A local energy with a node for a Hulthén potential with exponential terms

(a) A particle in three dimensions has H = −∇² + V with V = −4/(e^r − 1) − 2e^(−r) (ħ²/2m = 1). E₀ < E₁ < … are its levels among s states. Bound the excited level E₁.
(b) As in (a), with V = −4/(e^r − 1) − 4e^(−r).
(c) As in (a), with V = −4/(e^r − 1) − 10e^(−r).

Bounds are rounded outwards (lower ones down, upper ones up). Gaps and percentages come from the rounded numbers as printed.

(a) On u = rψ, with u(0) = 0, H acts as −u″ + Vu. Put z = 1 − e^(−r) ∈ (0, 1), so that z′ = 1 − z and V = −4/z + 2 + 2z.

Let ξ = P exp(−∫W dr) have one node. States that vanish at ξ's node form a subspace of codimension one, on which Barta's argument works on each side, so E₁ ≥ inf U with U = Hξ/ξ = V + W′ − W² + (2WP′ − P″)/P. W is chosen to cancel the pole, and primes mean d/dr.

Take P = z − 8/15 and W = 4/3 − 44/(45z). Then
  2WP′ − P″ = −88/(45z) + 253/45 − 11z/3 = (11/(3z) − 11/3)(z − 8/15)
  V + W′ − W² = 44/(2025z²) − 64/(27z) + 2/9 + 2z
  U = 44/(2025z²) + 35/(27z) − 31/9 + 2z
  z²(U + 1/5) = 44/2025 + 35z/27 − 146z²/45 + 2z³ = 2z(z − 73/90)² + (44/2025 − 79z/4050) ≥ 0
so E₁ ≥ −1/5 = −0.2.

Upper bound. The eigenvalues of H on any two-dimensional subspace, its Ritz values, lie above E₀ and E₁ in turn. Take φ = z e^(−r/4) and the orthogonal χ = (z − 6/7)φ. Matrix elements are taken as (g, Hh) = ∫(g′h′ + Vgh). Averaging over the normalized φ², ⟨zⁿ⁺¹⟩/⟨zⁿ⟩ = 2(n + 3)/(2n + 7), so ⟨1/z²⟩ = 15/8, ⟨1/z⟩ = 5/4, ⟨z⟩ = 6/7, ⟨z²⟩ = 16/21 and ⟨z³⟩ = 160/231. Then
  (φ, Hφ) = ⟨1/z² − 13/(2z) + 57/16 + 2z⟩ = 15/8 − 65/8 + 57/16 + 12/7 = −109/112
  (φ, Hχ) = ⟨−6/(7z²) + 53/(7z) − 661/56 + 347z/112 + 2z²⟩ = −45/28 + 265/28 − 661/56 + 1041/392 + 32/21 = 137/588
  (χ, Hχ) = ⟨36/(49z²) − 402/(49z) + 4237/196 − 3877z/196 + 407z²/112 + 2z³⟩ = 135/98 − 1005/98 + 4237/196 − 11631/686 + 407/147 + 320/231 = −921/15092
  ‖χ‖² = ⟨36/49 − 12z/7 + z²⟩ = 36/49 − 72/49 + 16/21 = 4/147
The Ritz values solve (E + 109/112)(E + 2763/1232) = 18769/9408, so E₀ ≤ −283/176 − √((391/616)² + 18769/9408) < −3.156 and E₁ ≤ −283/176 + √((391/616)² + 18769/9408) < −0.059.

So −0.200 ≤ E₁ ≤ −0.059, a gap of 4.4% of the spacing E₁ − E₀ (3.21). Numerically (uncertified) E₁ ≈ −0.0652. On the same scale the lower bound misses it by 4.2%, and the upper by 0.19%.

(b) Put z = 1 − e^(−r) ∈ (0, 1), so that z′ = 1 − z and V = 4z − 4/z.

Take P = z − 1/2 and W = 3/2 − 1/z. Then
  2WP′ − P″ = −2/z + 6 − 4z = (4/z − 4)(z − 1/2)
  V + W′ − W² = −2/z − 9/4 + 4z
  U = 2/z − 25/4 + 4z
  z(U + 3/5) = 2 − 113z/20 + 4z² = 4(z − 113/160)² + 31/6400 ≥ 0
so E₁ ≥ −3/5 = −0.6.

Upper bound. Take φ = z e^(−r/3) and the orthogonal χ = (z − 9/11)φ. Averaging over the normalized φ², ⟨zⁿ⁺¹⟩/⟨zⁿ⟩ = 3(n + 3)/(3n + 11), so ⟨1/z²⟩ = 20/9, ⟨1/z⟩ = 4/3, ⟨z⟩ = 9/11, ⟨z²⟩ = 54/77 and ⟨z³⟩ = 810/1309. Then
  (φ, Hφ) = ⟨1/z² − 20/(3z) + 16/9 + 4z⟩ = 20/9 − 80/9 + 16/9 + 36/11 = −160/99
  (φ, Hχ) = ⟨−9/(11z²) + 82/(11z) − 115/11 − 16z/99 + 4z²⟩ = −20/11 + 328/33 − 115/11 − 16/121 + 216/77 = 863/2541
  (χ, Hχ) = ⟨81/(121z²) − 936/(121z) + 2410/121 − 5716z/363 − 109z²/99 + 4z³⟩ = 180/121 − 1248/121 + 2410/121 − 17148/1331 − 654/847 + 3240/1309 = −14192/158389
  ‖χ‖² = ⟨81/121 − 18z/11 + z²⟩ = 81/121 − 162/121 + 54/77 = 27/847
The Ritz values solve (E + 160/99)(E + 14192/5049) = 744769/205821, so E₀ ≤ −1016/459 − √((3016/5049)² + 744769/205821) < −4.207 and E₁ ≤ −1016/459 + √((3016/5049)² + 744769/205821) < −0.219.

So −0.600 ≤ E₁ ≤ −0.219, a gap of 9.3% of the spacing E₁ − E₀ (4.11). Numerically (uncertified) E₁ ≈ −0.2401. On the same scale the lower bound misses it by 8.8%, and the upper by 0.51%.

(c) Put z = 1 − e^(−r) ∈ (0, 1), so that z′ = 1 − z and V = −4/z − 6 + 10z.

Take P = z − 1/2 and W = 7z/3 − 5/(6z). Then
  2WP′ − P″ = −5/(3z) + 8/3 + 11z/3 − 14z²/3 = (10/(3z) + 4/3 − 14z/3)(z − 1/2)
  V + W′ − W² = 5/(36z²) − 29/(6z) + 2/9 + 23z/3 − 49z²/9
  U = 5/(36z²) − 3/(2z) + 14/9 + 3z − 49z²/9
  z²(U + 9/4) = 5/36 − 3z/2 + 137z²/36 + 3z³ − 49z⁴/9 = (1 − z)[(z − 1/5)²(6751/2880 + 49z/9) + (729/320)(z − 19/135)²] ≥ 0
so E₁ ≥ −9/4 = −2.25.

Upper bound. Take φ = z e^(−2r/3) and the orthogonal χ = (z − 9/13)φ. Averaging over the normalized φ², ⟨zⁿ⁺¹⟩/⟨zⁿ⟩ = 3(n + 3)/(3n + 13), so ⟨1/z²⟩ = 35/9, ⟨1/z⟩ = 5/3, ⟨z⟩ = 9/13, ⟨z²⟩ = 27/52 and ⟨z³⟩ = 405/988. Then
  (φ, Hφ) = ⟨1/z² − 22/(3z) − 29/9 + 10z⟩ = 35/9 − 110/9 − 29/9 + 90/13 = −542/117
  (φ, Hχ) = ⟨−9/(13z²) + 92/(13z) − 101/13 − 992z/117 + 10z²⟩ = −35/13 + 460/39 − 101/13 − 992/169 + 135/26 = 665/1014
  (χ, Hχ) = ⟨81/(169z²) − 1062/(169z) + 2755/169 − 3914z/507 − 1490z²/117 + 10z³⟩ = 315/169 − 1770/169 + 2755/169 − 11742/2197 − 2235/338 + 2025/494 = −6908/41743
  ‖χ‖² = ⟨81/169 − 18z/13 + z²⟩ = 81/169 − 162/169 + 27/52 = 27/676
The Ritz values solve (E + 542/117)(E + 27632/6669) = 442225/41067, so E₀ ≤ −2251/513 − √((1631/6669)² + 442225/41067) < −7.67 and E₁ ≤ −2251/513 + √((1631/6669)² + 442225/41067) < −1.09.

So −2.25 ≤ E₁ ≤ −1.09, a gap of 18% of the spacing E₁ − E₀ (6.56). Numerically (uncertified) E₁ ≈ −1.219. On the same scale the lower bound misses it by 16%, and the upper by 2.0%.